The quantum defect of the 1s nf series around a charge 6 with an inner particle of mass 9 and charge −1

In atomic units and in the continuum, with a fixed centre, H = p₁²/18 + p₂²/2 − 6/r₁ − 6/r₂ + 1/r₁₂. Write its levels with L = 3 and odd parity as −162 + εₙ, for n = 4, 5, …, and bound εₙ.

Final and intermediate bounds are rounded outwards (lower ones down, upper ones up), with their coefficients rounded in the safe direction. Gaps come from the printed bounds.

1. Projection. Let P put particle 1 in e^(−54r), at −162. States orthogonal to P lie above −81/2 − 18 = −117/2 even without repulsion. As ⟨r₁²⟩ = 1/972 ≤ 0.0321², Pr₁₂P ≤ √(r² + 0.0321²)P, with r = r₂. By Cauchy–Schwarz 1/r₁₂ ≥ P(Pr₁₂P)⁻¹P, so the εₙ lie above the f levels of V = −6/r + 1/√(r² + 0.0321²).

2. Tangents. With y = r/0.0321, the repulsion is 0.0321f(y)/r², where f = y²/√(1 + y²). Its slope y(y² + 2)/(1 + y²)^(3/2) rises until y = √2 and then stays above 1, so f lies above its tangents of slope at most 1, whose coefficients are rounded down here. Each gives a Coulomb potential with a 1/r² term, which is solved by lowering ℓ and n by some δ. The rows include the best of six tangents tried.
At y = 8/15, the line 0.836y − 0.196 gives V ≥ −5.164/r − 0.00630/r², δ = 3.5 − √(3.5² − 0.0126) ≤ 0.00181 and ε₄ ≥ −5.164²/(2·3.99819²) ≥ −0.83410.
At y = 3/4, the line 0.984y − 0.288 gives V ≥ −5.016/r − 0.00925/r², δ = 3.5 − √(3.5² − 0.0185) ≤ 0.00265 and ε₄ ≥ −5.016²/(2·3.99735²) ≥ −0.78731.
At y² = (√5 − 1)/2, the line y − 0.301 gives V ≥ −5/r − 0.00967/r², δ = 3.5 − √(3.5² − 0.01934) ≤ 0.00277 and ε₄ ≥ −5²/(2·3.99723²) ≥ −0.78234.

3. Trial states. The cloud of e^(−54r) has the potential 1/r − (54 + 1/r)e^(−108r) < 1/r. So outer orbitals of charge 5 give εₙ ≤ −25/(2n²), by min–max. In particular ε₄ ≤ −25/32 = −0.78125.

Result: −0.78234 ≤ ε₄ ≤ −0.78125. Relative to the fully screened binding energy, 25/32, the gaps are 6.8% (slope 0.836), 0.78% (slope 0.984) and 0.14% (slope 1). Higher up, with the best of these lines each time:
−0.50056 ≤ −5²/(2·4.99723²) ≤ ε₅ ≤ −1/2 = −0.5
−0.34755 ≤ −5²/(2·5.99723²) ≤ ε₆ ≤ −25/72 ≤ −0.34722
−0.19545 ≤ −5²/(2·7.99723²) ≤ ε₈ ≤ −25/128 ≤ −0.19531
−0.0312587 ≤ −5²/(2·19.99723²) ≤ ε₂₀ ≤ −1/32 = −0.03125
Every member's quantum defect lies between 0 and 0.00277.

Second case. With a fixed centre, H = p₁²/18 + p₂²/2 − 8/r₁ − 8/r₂ + 1/r₁₂. Write its levels with L = 3 and odd parity as −288 + εₙ, for n = 4, 5, …, and bound εₙ.

1. Projection. Let P put particle 1 in e^(−72r), at −288. States orthogonal to P lie above −72 − 32 = −104 even without repulsion. As ⟨r₁²⟩ = 1/1728 ≤ 0.0241², Pr₁₂P ≤ √(r² + 0.0241²)P, with r = r₂. By Cauchy–Schwarz 1/r₁₂ ≥ P(Pr₁₂P)⁻¹P, so the εₙ lie above the f levels of V = −8/r + 1/√(r² + 0.0241²).

2. Tangents. With y = r/0.0241, the repulsion is 0.0241f(y)/r², where f = y²/√(1 + y²).
At y = 8/15, the line 0.836y − 0.196 gives V ≥ −7.164/r − 0.00473/r², δ = 3.5 − √(3.5² − 0.00946) ≤ 0.00136 and ε₄ ≥ −7.164²/(2·3.99864²) ≥ −1.60494.
At y = 3/4, the line 0.984y − 0.288 gives V ≥ −7.016/r − 0.00695/r², δ = 3.5 − √(3.5² − 0.0139) ≤ 0.00199 and ε₄ ≥ −7.016²/(2·3.99801²) ≥ −1.53979.
At y² = (√5 − 1)/2, the line y − 0.301 gives V ≥ −7/r − 0.00726/r², δ = 3.5 − √(3.5² − 0.01452) ≤ 0.00208 and ε₄ ≥ −7²/(2·3.99792²) ≥ −1.53285.

3. Trial states. The cloud of e^(−72r) has the potential 1/r − (72 + 1/r)e^(−144r) < 1/r. So outer orbitals of charge 7 give εₙ ≤ −49/(2n²), by min–max. In particular ε₄ ≤ −49/32 = −1.53125.

Result: −1.53285 ≤ ε₄ ≤ −1.53125. Relative to the fully screened binding energy, 49/32, the gaps are 4.8% (slope 0.836), 0.56% (slope 0.984) and 0.10% (slope 1). Higher up, with the best of these lines each time:
−0.98082 ≤ −7²/(2·4.99792²) ≤ ε₅ ≤ −49/50 = −0.98
−0.68103 ≤ −7²/(2·5.99792²) ≤ ε₆ ≤ −49/72 ≤ −0.68055
−0.38302 ≤ −7²/(2·7.99792²) ≤ ε₈ ≤ −49/128 ≤ −0.38281
−0.061263 ≤ −7²/(2·19.99792²) ≤ ε₂₀ ≤ −49/800 = −0.06125
Every member's quantum defect lies between 0 and 0.00208.

Third case. With a fixed centre, H = p₁²/18 + p₂²/2 − 12/r₁ − 12/r₂ + 1/r₁₂. Write its levels with L = 3 and odd parity as −648 + εₙ, for n = 4, 5, …, and bound εₙ.

1. Projection. Let P put particle 1 in e^(−108r), at −648. States orthogonal to P lie above −162 − 72 = −234 even without repulsion. As ⟨r₁²⟩ = 1/3888 ≤ 0.0161², Pr₁₂P ≤ √(r² + 0.0161²)P, with r = r₂. By Cauchy–Schwarz 1/r₁₂ ≥ P(Pr₁₂P)⁻¹P, so the εₙ lie above the f levels of V = −12/r + 1/√(r² + 0.0161²).

2. Tangents. With y = r/0.0161, the repulsion is 0.0161f(y)/r², where f = y²/√(1 + y²).
At y = 8/15, the line 0.836y − 0.196 gives V ≥ −11.164/r − 0.00316/r², δ = 3.5 − √(3.5² − 0.00632) ≤ 0.000903 and ε₄ ≥ −11.164²/(2·3.999097²) ≥ −3.89660.
At y = 3/4, the line 0.984y − 0.288 gives V ≥ −11.016/r − 0.00464/r², δ = 3.5 − √(3.5² − 0.00928) ≤ 0.00133 and ε₄ ≥ −11.016²/(2·3.99867²) ≥ −3.79479.
At y² = (√5 − 1)/2, the line y − 0.301 gives V ≥ −11/r − 0.00485/r², δ = 3.5 − √(3.5² − 0.0097) ≤ 0.00139 and ε₄ ≥ −11²/(2·3.99861²) ≥ −3.78388.

3. Trial states. The cloud of e^(−108r) has the potential 1/r − (108 + 1/r)e^(−216r) < 1/r. So outer orbitals of charge 11 give εₙ ≤ −121/(2n²), by min–max. In particular ε₄ ≤ −121/32 = −3.78125.

Result: −3.78388 ≤ ε₄ ≤ −3.78125. Relative to the fully screened binding energy, 121/32, the gaps are 3.1% (slope 0.836), 0.36% (slope 0.984) and 0.070% (slope 1). Higher up, with the best of these lines each time:
−2.4214 ≤ −11²/(2·4.99861²) ≤ ε₅ ≤ −121/50 = −2.42
−1.68134 ≤ −11²/(2·5.99861²) ≤ ε₆ ≤ −121/72 ≤ −1.68055
−0.94565 ≤ −11²/(2·7.99861²) ≤ ε₈ ≤ −121/128 ≤ −0.94531
−0.151272 ≤ −11²/(2·19.99861²) ≤ ε₂₀ ≤ −121/800 = −0.15125
Every member's quantum defect lies between 0 and 0.00139.